A one-dimensional mixture of two Bose gases and two Fermi gases with contact repulsion

Spinless particles fill an infinite line, with ħ = 1, total density 1 and pair potentials λc δ(x − x′). We bound the ground-state energy per particle, E, at λ = 0.02, 0.1, 1 and 10.

Species | Density | Mass | c with A | c with B | c with C | c with D
A (boson) | 0.1 | 1 | 8 | 4 | 1 | 3
B (boson) | 0.2 | 4 | 4 | 4 | 2 | 0
C (fermion) | 0.4 | 2 | 1 | 2 | – | 3
D (fermion) | 0.3 | 1 | 3 | 0 | 3 | –

Bounds on E and e(γ) are rounded outwards (lower ones down, upper ones up). Gaps come from the printed numbers.

A Lieb–Liniger gas of density n, inverse mass μ and coupling g has the energy density μn³e(γ)/2, with γ = g/(μn). Here e rises from γ at weak coupling to π²/3, and is enclosed from its integral equation, at the unrounded γ. The lowest state of any symmetry is bosonic, so this is a lower bound for any set of species that share μ and g. Split H into such pieces, where the μ's of those that hold a species add to at most its 1/mass, and the g's of those that hold a pair to at most its λc. The pieces' energies add to a lower bound. Like fermions never meet, so their coupling counts as ∞.

λ | Piece | n | μ | g | γ | e(γ) ≥ | Energy
0.02 | ACD | 0.8 | 0.0082 | 0.02 | 3.05 | 1.364 | 0.00286
0.02 | AB | 0.3 | 0.237 | 0.04 | 0.563 | 0.4037 | 0.00129
0.02 | AD | 0.4 | 0.013 | 0.04 | 7.69 | 2.116 | 0.00088
0.02 | BC | 0.6 | 0.0126 | 0.04 | 5.29 | 1.815 | 0.00247
0.02 | CD | 0.7 | 0.012 | 0.04 | 4.76 | 1.728 | 0.00356
0.02 | A | 0.1 | 0.7418 | 0.06 | 0.809 | 0.5418 | 0.00020
0.02 | C | 0.4 | 0.4672 | ∞ | ∞ | 3.289 | 0.04917
0.02 | D | 0.3 | 0.9668 | ∞ | ∞ | 3.289 | 0.04293
So E ≥ 0.1033. Unused coupling: AB 0.04.
0.1 | ACD | 0.8 | 0.041 | 0.1 | 3.05 | 1.364 | 0.0143
0.1 | AB | 0.3 | 0.19 | 0.2 | 3.51 | 1.477 | 0.0038
0.1 | AD | 0.4 | 0.063 | 0.2 | 7.94 | 2.140 | 0.0043
0.1 | BC | 0.6 | 0.0588 | 0.2 | 5.67 | 1.872 | 0.0119
0.1 | CD | 0.7 | 0.062 | 0.2 | 4.61 | 1.701 | 0.0181
0.1 | A | 0.1 | 0.706 | 0.3 | 4.25 | 1.634 | 0.0006
0.1 | C | 0.4 | 0.3382 | ∞ | ∞ | 3.289 | 0.0356
0.1 | D | 0.3 | 0.834 | ∞ | ∞ | 3.289 | 0.0370
So E ≥ 0.125. Unused coupling: AB 0.2.
1 | ACD | 0.8 | 0.19 | 1 | 6.58 | 1.992 | 0.0969
1 | AB | 0.3 | 0.17 | 2 | 39.2 | 2.979 | 0.0068
1 | AD | 0.4 | 0.58 | 2 | 8.62 | 2.202 | 0.0409
1 | BC | 0.6 | 0.075 | 2 | 44.4 | 3.013 | 0.0244
1 | CD | 0.7 | 0.23 | 2 | 12.4 | 2.457 | 0.0969
1 | A | 0.1 | 0.06 | 3 | 500 | 3.263 | 0.0001
1 | C | 0.4 | 0.005 | ∞ | ∞ | 3.289 | 0.0005
So E ≥ 0.266. Unused coupling: AB 2.
10 | ACD | 0.8 | 0.5 | 10 | 25.0 | 2.823 | 0.3613
10 | AD | 0.4 | 0.5 | 20 | 100 | 3.162 | 0.0506
10 | B | 0.2 | 0.25 | 40 | 800 | 3.273 | 0.0033
So E ≥ 0.415. Unused coupling: AA 50, AB 40, BC 20, CD 20.

From above, a group of species shares one Lieb–Liniger wavefunction, with μ averaged over its particles and g over its pairs. Groups that overlap are independent, and add the mean field λc n n′ for each two of their species. Separate domains divide the line; n is then the density inside one, and its energy is weighted by its share.

λ | Group | Domain (share) | n | μ | g | γ | e(γ) ≤ | Energy
0.02 | AB | 1 (1) | 0.3 | 0.5 | 4/45 | 0.593 | 0.42147 | 0.00284
0.02 | C | 1 (1) | 0.4 | 0.5 | ∞ | ∞ | 3.2899 | 0.05264
0.02 | D | 1 (1) | 0.3 | 1 | ∞ | ∞ | 3.2899 | 0.04441
Mean field adds 0.01300, so E ≤ 0.1129.
0.1 | AB | 1 (1) | 0.3 | 0.5 | 4/9 | 2.96 | 1.343 | 0.0091
0.1 | C | 1 (1) | 0.4 | 0.5 | ∞ | ∞ | 3.290 | 0.0526
0.1 | D | 1 (1) | 0.3 | 1 | ∞ | ∞ | 3.290 | 0.0444
Mean field adds 0.0650, so E ≤ 0.172.
1 | A | 1 (0.53) | 10/53 | 1 | 8 | 42.4 | 3.001 | 0.0053
1 | C | 1 (0.53) | 40/53 | 0.5 | ∞ | ∞ | 3.290 | 0.1874
1 | B | 2 (0.47) | 20/47 | 0.25 | 4 | 37.6 | 2.967 | 0.0134
1 | D | 2 (0.47) | 30/47 | 1 | ∞ | ∞ | 3.290 | 0.2011
Mean field adds 0.0755, so E ≤ 0.483.
10 | A | 1 (0.14) | 5/7 | 1 | 80 | 112 | 3.176 | 0.0810
10 | B | 2 (0.42) | 10/21 | 0.25 | 40 | 336 | 3.252 | 0.0184
10 | D | 2 (0.42) | 5/7 | 1 | ∞ | ∞ | 3.290 | 0.2518
10 | C | 3 (0.44) | 10/11 | 0.5 | ∞ | ∞ | 3.290 | 0.2719
So E ≤ 0.624.

Method | λ = 0.02 | λ = 0.1 | λ = 1 | λ = 10
E ≥, pieces of one species (0.03 s per λ) | 0.0984 | 0.100 | 0.101 | 0.101
E ≥, pieces of up to two species (0.09 s) | 0.1028 | 0.123 | 0.247 | 0.332
E ≥, pieces of up to three species (0.1 s) | 0.1033 | 0.125 | 0.266 | 0.415
E ≥, pieces of up to four species (0.1 s) | 0.1033 | 0.125 | 0.266 | 0.415
E ≤, all independent | 0.1131 | 0.174 | 0.832 | 7.402
E ≤, one group | 1.0693 | 1.070 | 1.070 | 1.070
E ≤, all apart | 0.5080 | 0.643 | 0.900 | 0.979
E ≤, best grouping | 0.1129 | 0.172 | 0.483 | 0.624
best gap/upper bound | 8.5% | 27% | 45% | 33%